³⁶Cl in Elliott's model with pairing: Casimir bounds

³⁶Cl is modelled as nine protons and eleven neutrons in the sd shell, a finite basis of six oscillator orbitals, outside ¹⁶O. In MeV,
H = −0.05 Q·Q − 0.2 P,
where Q = Σ √(16π/5) r²Y₂ is Elliott's quadrupole operator within the shell (oscillator length 1), and P is isovector pairing, which has the eigenvalue 6 on one fully coherent L = S = 0 pair. Bound the ground-state energy E.

After allowing for any numerical error, bounds are rounded outwards (lower ones down, upper ones up). Gaps come from the printed numbers.

E is at least the sum of the terms' separate minima, which group theory bounds. Q·Q = 4C − 3L(L + 1) ≤ 4C, with the SU(3) Casimir C = λ² + μ² + λμ + 3λ + 3μ. The orbital symmetry is a Young diagram of 20 boxes, with at most four columns (for the four spin–isospin states), the first two holding at least 11. Its greatest C comes from giving its rows to orbitals (n_z, n_x, n_y) in an extreme order, with λ = Σ(n_z − n_x) and μ = Σ(n_x − n_y). For [4 4 4 4 3 1],
4·(2,0,0) + 4·(1,1,0) + 4·(1,0,1) + 4·(0,2,0) + 3·(0,1,1) + (0,0,2) = (16, 15, 9), so (λ, μ) = (1, 6) and C = 64.
The four diagrams are:
diagram | quanta | (λ, μ) | C | −0.2 C
[4 4 4 4 3 1] | (16, 15, 9) | (1, 6) | 64 | −12.8
[4 4 4 4 2 2] | 4·(2,0,0) + 4·(1,1,0) + 4·(1,0,1) + 4·(0,2,0) + 2·(0,1,1) + 2·(0,0,2) = (16, 14, 10) | (2, 4) | 46 | −9.2
[4 4 4 3 3 2] | 4·(2,0,0) + 4·(1,1,0) + 4·(0,2,0) + 3·(1,0,1) + 3·(0,1,1) + 2·(0,0,2) = (15, 15, 10) | (0, 5) | 40 | −8
[4 4 3 3 3 3] | 4·(2,0,0) + 4·(1,1,0) + 3·(1,0,1) + 3·(0,2,0) + 3·(0,1,1) + 3·(0,0,2) = (15, 13, 12) | (2, 1) | 16 | −3.2

The SO(5) quasi-spin Casimir gives P = (20 − v)(10 − v)/8 + [t(t + 1) − T(T + 1)]/2, when v nucleons of isospin t are unpaired. For T ≥ 1, its greatest values are 22 at (v, t, T) = (0, 0, 2), 18 at (2, 1, 1), 17 at (2, 0, 1), 16 at (2, 1, 2) and 12 at (4, 1, 1). Together, E ≥ −12.8 − 0.2·22 = −17.2 MeV.

The density-matrix conditions DQG (⟨O†O⟩ ≥ 0 for O quadratic in the nucleon operators) and T1, T2 (⟨O†O + OO†⟩ ≥ 0 for cubic O), averaged over isospin with ⟨T²⟩ ≥ 2, treat the terms together. The caps Q·Q ≤ 256 and P ≤ 22 can be added to them. Gaps to the best upper bound are shares of the quadrupole energy's cap, 12.8 MeV, and the relaxations' means are uncertified.
method | bound | gap | ⟨Q·Q⟩ | ⟨P⟩ | time
separate minima | ≥ −17.20 | 14% | – | – | –
DQG | ≥ −19.63 | 33% | 301.11 | 22.85 | 80 ms
DQG, caps | ≥ −17.20 | 14% | 256.00 | 22.00 | 70 ms
DQG, T1, T2 | ≥ −19.32 | 31% | 299.85 | 21.59 | 0.9 s
DQG, T1, T2, caps | ≥ −17.20 | 14% | 256.00 | 22.00 | 0.8 s
Hartree–Fock | ≤ −13.50 | – | 216.09 | 13.49 | 0.3 s
diagonalization | ≤ −15.37 | – | 248.94 | 14.62 | 0.1 s

The DQG optimum exceeds Q·Q's cap by 45.11 and P's cap by 0.85. Adding one cap alone raises its bound to −17.61 for Q·Q and −19.57 for P. With T1 and T2, the optimum exceeds Q·Q's cap by 43.85. Bounding only the mean of T² admits states of lower isospin, for which these caps needn't hold. In the best trial state, the terms fall short of their caps by 0.05·(256 − 248.94) ≈ 0.35 MeV (Q·Q) and 0.2·(22 − 14.62) ≈ 1.48 MeV (P). In all, −17.20 ≤ E ≤ −15.37 MeV. Any other diagram raises the separate minima by at least 3.6, and E is at most 1.83 above them, so the ground state has weight at least 1 − 1.83/3.6 ≥ 0.49 in [4 4 4 4 3 1].